Is there a gap in a weighted Motzkin chain?

Each site of an infinite chain has the states |0⟩, |u⟩, |d⟩, and H = Σhᵢ, where hᵢ acts on 2 consecutive sites as P₁ + P₂ + P₃ + P₄, with orthogonal projectors on
P₁: 2|0u⟩ − 3|u0⟩
P₂: 2|d0⟩ − 3|0d⟩
P₃: 2|00⟩ − 3|ud⟩
P₄: |du⟩
Bound Δ, the infimum of the positive spectrum over all finite defects and domain walls between zero-energy states.

All bounds are rounded outwards (lower ones down, upper ones up). The percentage width comes from the printed bounds, as does the percentage after “at least”, which is rounded down.

The moves conserve the count N(u) − N(d). Up to period 3, the repeating patterns on which no term acts are u and d.

Upper bounds. H maps a finite defect in such patterns only to other shapes and positions of it, and any positive level among these is at least Δ (z is the Bloch phase per step, tried at ±1). A search of hundreds of defects for low levels gave these examples:
- …ddd uuu… cannot move. On it H = 1.
- …uuu 0 uuu… only hops, in steps of 1. On it 13H = 13 − 6z − 6z⁻¹. At z = 1 this is 1/13.

On 3 sites, h₁+h₂ splits the strings on which it acts into connected classes:
000 0ud u0d ud0: [[8,−6,0,−6], [−6,13,−6,0], [0,−6,18,−6], [−6,0,−6,13]]/13, eigenvalues 0, 1 (×2), 2
00u 0u0 u00 uud udu (and 1 more with this spectrum): [[8,−6,0,0,−6], [−6,13,−6,0,0], [0,−6,13,−6,0], [0,0,−6,9,0], [−6,0,0,0,22]]/13, eigenvalues 0.0856, 0.386, 1, 1.61, …
0uu u0u uu0 (and 1 more with this spectrum): [[4,−6,0], [−6,13,−6], [0,−6,9]]/13, eigenvalues 0, 7/13, 19/13
0du d0u du0: [[22,−6,0], [−6,8,−6], [0,−6,22]]/13, eigenvalues 4/13, 22/13, 2
duu (and 1 more with this spectrum): 1

Lower bounds. Let εₘ be the least nonzero level of m consecutive terms with open ends. Terms more than 1 apart commute, so their products are ≥ 0, and ‖h‖ ≤ 1. Squaring the block and adding its translates, as Knabe did, then gives Δ ≥ (mεₘ − 1)/(m − 1), which no length below makes positive. More flexibly, a semidefinite program makes Σᵢⱼhᵢhⱼ/(m − |i − j|) − γΣhᵢ/m + Y⊗1 − 1⊗Y ≥ 0 on the block, where Y acts on the excited states of m − 1 terms, within each class of strings that they connect. Over all translates Y cancels and only distant products are missing, so H² ≥ γH and Δ ≥ γ.
m | largest matrix | εₘ ≥ | in the class of | unknowns in Y | γ | seconds
2 | 5 | 0.0855 | 00u | 4 | fails (≈ −0.81) | 0.03
3 | 12 | 0.0367 | 0000 | 50 | 0.00941 | 0.09
4 | 30 | 0.0763 | 00000 | 371 | 0.0769230 | 0.2
5 | 76 | 0.0825 | 00uuuu | – | not run | 0.05
6 | 196 | 0.0791 | 00uuuuu | – | not run | 0.2

What mattered at m = 4. Each version of that inequality is limited by a worst block state (uncertified), whose products at distance 0, 1, … add up to about the best γ, in units of its energy. With Y = 0 it has 19, 31, 31, 19% of its energy on successive terms (averaged over degenerate states), whereas Y forces equal shares.
version | % of its energy in the leading parts of h | products by distance | γ
Y = 0 | P₃: 46, P₄: 38, P₁: 8, P₂: 8 | 1.000, −1.217, 0.001, ≈0 | none
no products beyond distance 1 | P₄: 49.8, P₃: 35.0, P₁: 7.6, P₂: 7.6 | 1.000, −1.214 | none
full | P₁: 50, P₂: 50 | 1.0000, −0.9231, ≈0, ≈0 | 0.0769230

So 0.0769230 ≤ Δ ≤ 1/13, a width of under 0.001% of the upper bound. The level ε₆ exceeds Δ by at least 2.8%.